Two bosons in a row of four wells, in one dimension

Two bosons (ħ = m = 1) move in the continuum on the whole line, in the potential v(x) = −3/cosh²((x + 3.75)/0.75) − 3/cosh²((x + 1.25)/0.75) − 2/cosh²((x − 1.25)/0.75) − 2/cosh²((x − 3.75)/0.75). They have the softened dipolar repulsion w(r) = 0.5/(r² + 1)^(3/2). E is the lowest level, and E′ the second level.

Bounds, including those on v, orbital energies and Onsager's cost, are rounded outwards (lower ones down, upper ones up). Gaps come from the printed numbers.

Cutting the line at ±9 with Neumann conditions can only lower E, and v ≥ −0.001 outside. With one or two particles out there, their repulsion dropped and the rest bounded as below, the energy is at least −1.900 − 0.001 = −1.901 or −2 × 0.001 = −0.002. So a lower bound for |x| < 9 holds on the whole line, up to −1.901.

Inside the cuts, orbitals 1 to 5 have energies of at least −1.900, −1.713, −1.191, −0.964, −0.278. Dropping w gives E ≥ −2 × 1.900 = −3.800.

Onsager: w is positive definite, so the two particles with countercharges 0.7, 0.8, 0 and 0 at −3.75, −1.25, 1.25 and 3.75 have energy ≥ 0, self-terms included. In place of their repulsion, v gains 0.7w(|x + 3.75|) + 0.8w(|x + 1.25|), at a cost of ½(2 + 0.7² + 0.8² + 0² + 0²)w(0) + 0.56w(2.5) ≤ 0.797. The new levels inside the cuts give E ≥ −2 × 1.595 − 0.797 = −3.987, worse than dropping w.

A preliminary trial state gives E ≤ −3.66. Bazley's inequality w ≥ P[P(w + c)⁻¹P]⁻¹P − c holds for any projection P and shift c > 0. If P keeps the orbital products with energy under the cutoff −3.66 + c, all others stay at or above −3.66, and a finite matrix gives the bound. For the orbitals (1,1) alone, ⟨w⟩ ≈ 0.190 would become 1/11.55 − 0.02 ≈ 0.067 at c = 0.02. The cutoff −3.64 keeps one state and gives −3.734. The best trial state's main configurations in the first eight orbitals have these uncertified weights.
orbitals | energy | in that matrix's lowest state | in the best trial state
(1,1) | −2 × 1.900 = −3.800 | 1.0000 | 0.8901
(2,2) | −2 × 1.713 = −3.426 | left out | 0.0967
(1,2) | −1.900 − 1.713 = −3.613 | left out | 0.0113
(1,3) | −1.900 − 1.191 = −3.091 | left out | 0.0006
(1,5) | −1.900 − 0.278 = −2.178 | left out | 0.0004
(1,4) | −1.900 − 0.964 = −2.864 | left out | 0.0003
all others | – | under 0.0005 | 0.0006

Rayleigh–Ritz with walls at ±9 gives upper bounds, and gaps are relative to w's effect, 0.139.
c | cutoff | Neumann states | lower | upper | gap | time
0.02 | −3.64 | 1 | −3.74 | −3.60 | 101% | 20 ms
0.5 | −3.16 | 3 | −3.6661 | −3.6584 | 5.5% | 20 ms
1.5 | −2.16 | 9 | −3.6622 | −3.6601 | 1.5% | 20 ms
3 | −0.66 | 34 | −3.66132 | −3.66043 | 0.64% | 30 ms
5 | 1.34 | 88 | −3.66114 | −3.66096 | 0.13% | 40 ms
10 | 6.34 | 227 | −3.661087 | −3.661069 | 0.013% | 70 ms
At the fixed cutoff 1.34, c = 0.25 gives −3.662899, c = 2.5 gives −3.661282, c = 5 gives −3.661133 and c = 5.5 gives only the omitted states' 1.34 − 5.5 = −4.16. Altogether −3.661087 ≤ E ≤ −3.661069.

The same method encloses the other states.
state | bound without w (inside the cuts) | main orbitals and weight | lower | upper | minus E
second level | −3.613 | (1,2), 91% | −3.3140445 | −3.3140421 | [0.3470245, 0.3470449]
third level | −3.426 | (2,2), 86% | −3.1932560 | −3.1932533 | [0.4678130, 0.4678337]

Other repulsions give:
w | E | E′ − E
0.05/(r² + 1)^(3/2) | [−3.78121, −3.78120] | [0.20020, 0.20022]
0.125/(r² + 1)^(3/2) | [−3.75573, −3.75572] | [0.22097, 0.22099]
0.25/(r² + 1)^(3/2) | [−3.71866, −3.71865] | [0.25962, 0.25965]
0.75/(r² + 1)^(3/2) | [−3.61847, −3.61846] | [0.43393, 0.43396]